Weighted clusters for the spin-1/2 ring-exchange model on a modulated body-centred cubic lattice, J = (0.2, 0.5, 1), K = 0.05

Spins 1/2 sit on an infinite body-centred cubic lattice with a periodic pattern of couplings. Its 3D cell has four sites (A1 to A4), and A2(0,1,0) is A2 shifted by (0,1,0) cells. Each cell's 16 bonds form three symmetry classes:
class 1, J₁ = 0.2: A1–A2, A1–A3, A2–A4, A3–A4 (making squares)
class 2, J₂ = 0.5: A1–A2(0,1,0), A1–A3(1,1,1), A2–A4(1,1,1), A3–A4(0,1,0) (making squares)
class 3, J₃ = 1: A1–A2(−1,0,0), A1–A2(0,1,1), A1–A3(0,0,1), A1–A3(0,1,1), A2–A4(1,0,0), A2–A4(1,1,0), A3–A4(0,0,−1), A3–A4(1,1,0) (making sheets)
H = Σ J Sᵢ·Sⱼ + K Σ R counts each bond once, with K = 0.05 and ħ = 1. Each cell has a term R on the ring A1–A2–A4–A3. It is the cyclic permutation of the four spins plus its inverse. Bound the ground-state energy per site, e.

Bounds are rounded outwards (lower ones down, upper ones up). Unless stated otherwise, gaps and percentages come from the printed numbers.

Let c₁, c₂, c₃ be the means of ⟨S·S⟩ over each class and r that of ⟨R⟩ over the rings. Then e = 0.2 c₁ + 0.5 c₂ + 2c₃ + 0.0125 r. One bond has S·S = −3/4, 1/4 at total spin 0, 1, with levels −0.15, 0.05 in class 1; −0.375, 0.125 in class 2; −0.75, 0.25 in class 3. R lies between −2 and 2. Term by term, e ≥ −0.15 − 0.375 − 2 × 0.75 − (1/4) × 0.1 = −2.0500.

Any state bounds e from above. These repeat a unit along the given cell vectors, perhaps with commuting or disjoint gates on top, so that interval arithmetic can evaluate them on the infinite lattice.
optimized unit | repeated by | e ≤
four unentangled spins | (1,0,0) (0,1,0) (0,0,1) | −0.675 + 10⁻⁶
one 16-site cluster | (1,2,2) (1,2,0) (1,0,0) | −0.7594
one 16-site cluster joined by three 4-site gates | (1,2,2) (1,2,0) (1,0,0) | −0.7868

For Anderson's cluster bound, spread one cell's total couplings, 0.8 for c₁, 2 for c₂, 8 for c₃ and 0.05 for r, over the matching terms in a cluster, to make an operator W. Averaged over its symmetry copies, ⟨W⟩ = 4e in the ground state, so e ≥ λ/4 for its lowest eigenvalue λ. The weights can be tuned, and other terms added with weights that cancel over equivalent places, since neither changes that average. These are five of 38 clusters tried with tuned weights, each the best trade-off of bound and simplicity in its size range, except III, picked as a weaker contrast:
I, a square with three of its 20 neighbours and one further site: A1, A2, A4, A3(0,0,1), A3, A1(0,−1,0), A4(1,1,1), A3(1,0,1)
II, a square with six of its 22 neighbours: A1, A2, A4, A2(−1,0,0), A3, A3(0,0,1), A1(−1,−1,0), A4(0,1,1), A1(0,−1,0), A4(1,1,1)
III, a class-3 square with six of its 20 neighbours: A1, A2(−1,0,0), A4, A3(0,0,1), A2, A3, A1(0,−1,0), A4(0,1,0), A1(−1,−1,−1), A4(1,1,1)
IV, A1 with its eight neighbours and four further sites: A1, A2(−1,0,0), A3(0,0,1), A4, A2, A3, A2(0,1,0), A3(1,1,1), A4(1,2,1), A2(0,1,1), A3(0,1,1), A4(0,1,0), A4(1,1,1)
V, a class-3 square with twelve of its 20 neighbours: A1, A2(−1,0,0), A4, A3(0,0,1), A1(−1,−1,0), A4(0,1,1), A2, A3, A1(0,−1,0), A4(0,1,0), A1(−1,−1,−1), A4(1,1,1), A2(−1,−1,0), A2(0,1,1), A3(−1,−1,0), A3(0,1,1)

The table has certified lower bounds on e, with the number of free weights in brackets. The gap is from a row's best bound to the best trial state's energy, relative to 0.7899, that state's depth below the infinite-temperature energy 0.003125.
cluster | sites | bonds by class | equal weights | tuned weights | added pair terms | added four-site terms | gap | seconds
I | 8 | 4+4+4 | −1.0231 | −1.0130 (3) | −1.0086 (5) | none free | 28% | 0.2
II | 10 | 4+6+6 | −0.9870 | −0.9142 (5) | −0.9131 (12) | −0.9131 (62) | 16% | 0.6
III | 10 | 4+4+8 | −1.0062 | −1.0057 (1) | −0.9692 (3) | none free | 23% | 0.2
IV | 13 | 6+6+12 | −0.9598 | −0.8798 (9) | −0.8746 (24) | not run | 11% | 2
V | 16 | 8+8+16 | −0.9662 | −0.8899 (5) | −0.8769 (16) | not run | 11% | 29
On IV, tuned weights close 46% of the gap from −0.9598 and added pair terms 3.0%. The 13 sites of IV beat the 16 of V by 0.0023.

Number the sites of IV from 1 to 13. Each row's terms share its weight evenly.
for | terms | equal weight | mean in a ground state of that W | tuned weight
c₁ | 1–5, 1–6 | 4/15 | −0.223 | 1.1
c₁ | 4–5, 4–6 | 4/15 | −0.255 | −0.1
c₁ | 7–12, 8–13 | 4/15 | −0.251 | −0.2
c₂ | 1–7, 1–8 | 2/3 | −0.278 | 2.1
c₂ | 5–13, 6–12 | 2/3 | −0.344 | 0
c₂ | 7–9, 8–9 | 2/3 | −0.332 | −0.1
c₃ | 1–2, 1–3 | 4/3 | −0.319 | 3.6
c₃ | 1–10, 1–11 | 4/3 | −0.329 | 3.6
c₃ | 2–4, 3–4 | 4/3 | −0.423 | 0.2
c₃ | 2–12, 3–13 | 4/3 | −0.391 | 0.2
c₃ | 9–10, 9–11 | 4/3 | −0.382 | 0.2
c₃ | 10–13, 11–12 | 4/3 | −0.407 | 0.2
r | 1–5–4–6 | 0.05 | −0.147 | 0.05
Equal weights let c₃ be −0.423 on 2–4 but −0.319 on the equivalent 1–2. Tuning gives these two terms the weights 0.10 and 1.8, and both means become −0.349 in a mixture of the tuned W's lowest states. For total Sᶻ = 1/2, 3/2, 5/2, 7/2, 9/2, W's lowest levels are −3.5204, −3.5204, −3.4932, −3.4479, −3.3763, and no other sector goes below the least of them. With these rounded weights, interval Cholesky factorization proves W ≥ −3.5205, so e ≥ −0.8802. The table's −0.8798 comes from a separate certificate, with the weights tuned to seven decimals.

That optimum still tells apart operators that the lattice makes equivalent. Added terms equalize the sets (a), (b) and (c) in turn, each the best of up to four tried, using six of the 15 further free weights.
set | added terms | mean just before its turn | weight
(a) | S·S on 1–12, 1–13 | 0.239 | −1.166
(a) | S·S on 2–11, 3–10 | 0.247 | 1.689
(a) | S·S on 5–8, 6–7 | 0.241 | −0.523
(b) | S·S on 1–4 | 0.232 | −0.446
(b) | S·S on 5–6 | 0.249 | 0.268
(b) | S·S on 10–11 | 0.248 | 0.178
(c) | S·S on 1–9 | 0.229 | −0.504
(c) | S·S on 2–3 | 0.249 | 0.357
(c) | S·S on 7–8 | 0.243 | 0.147
The 13 earlier weights are now 1.22, −0.2, −0.22, 2.157, −0.004, −0.153, 3.775, 3.759, 0.058, 0.152, 0.081, 0.175, 0.05. With this rounding, W ≥ −3.5062, so e ≥ −0.8766, a gain of 0.0036. With unrounded weights, the three steps bring 39%, 30% and 31% of the gain. The table's −0.8746 comes from a separate certificate, with all 24 free weights tuned to seven decimals.

The best lower bound is the table's entry for IV with added pair terms, whose certificate isn't printed. So −0.8746 ≤ e ≤ −0.7868, which is 0.1118 to 0.1996 below the unentangled state's −0.675. Diagonalizing 20 sites with periods (2,2,1) (1,0,1) (0,1,2) gives an uncertified −0.8575.
uncertified mean | optimum of cluster IV | best trial state | difference × coefficient in e
c₁ | −0.2452 | −0.2009 | 0.0089
c₂ | −0.2691 | −0.2009 | 0.0341
c₃ | −0.3452 | −0.3232 | 0.0440
r | −0.0530 | 0.0205 | 0.0009
The last column adds up to 0.0879, which differs from cluster IV's gap of 0.0878 owing to rounding.

Retuning cluster IV, without added terms, at other values of K gives these bounds, beside its uncertified means:
K | e ≥ | c₁ | c₂ | c₃ | r
−0.55 | −0.9619 | −0.04 | −0.22 | −0.33 | 1.27
−0.35 | −0.9079 | −0.12 | −0.25 | −0.34 | 0.83
−0.15 | −0.8843 | −0.22 | −0.27 | −0.35 | 0.25
0.25 | −0.8907 | −0.23 | −0.27 | −0.34 | −0.36
0.45 | −0.9165 | −0.22 | −0.26 | −0.33 | −0.71
0.85 | −1.0210 | −0.21 | −0.23 | −0.29 | −1.30
Used as a trial state at another K, the original ground state has energy e + (0.25 r)(K − 0.05), which can't be below that row's bound. Since e ≤ −0.7868, K = 0.85 gives r ≥ (−1.0210 + 0.7868)/0.2 ≥ −1.171 and K = −0.55 gives r ≤ (−0.9619 + 0.7868)/(−0.15) ≤ 1.168.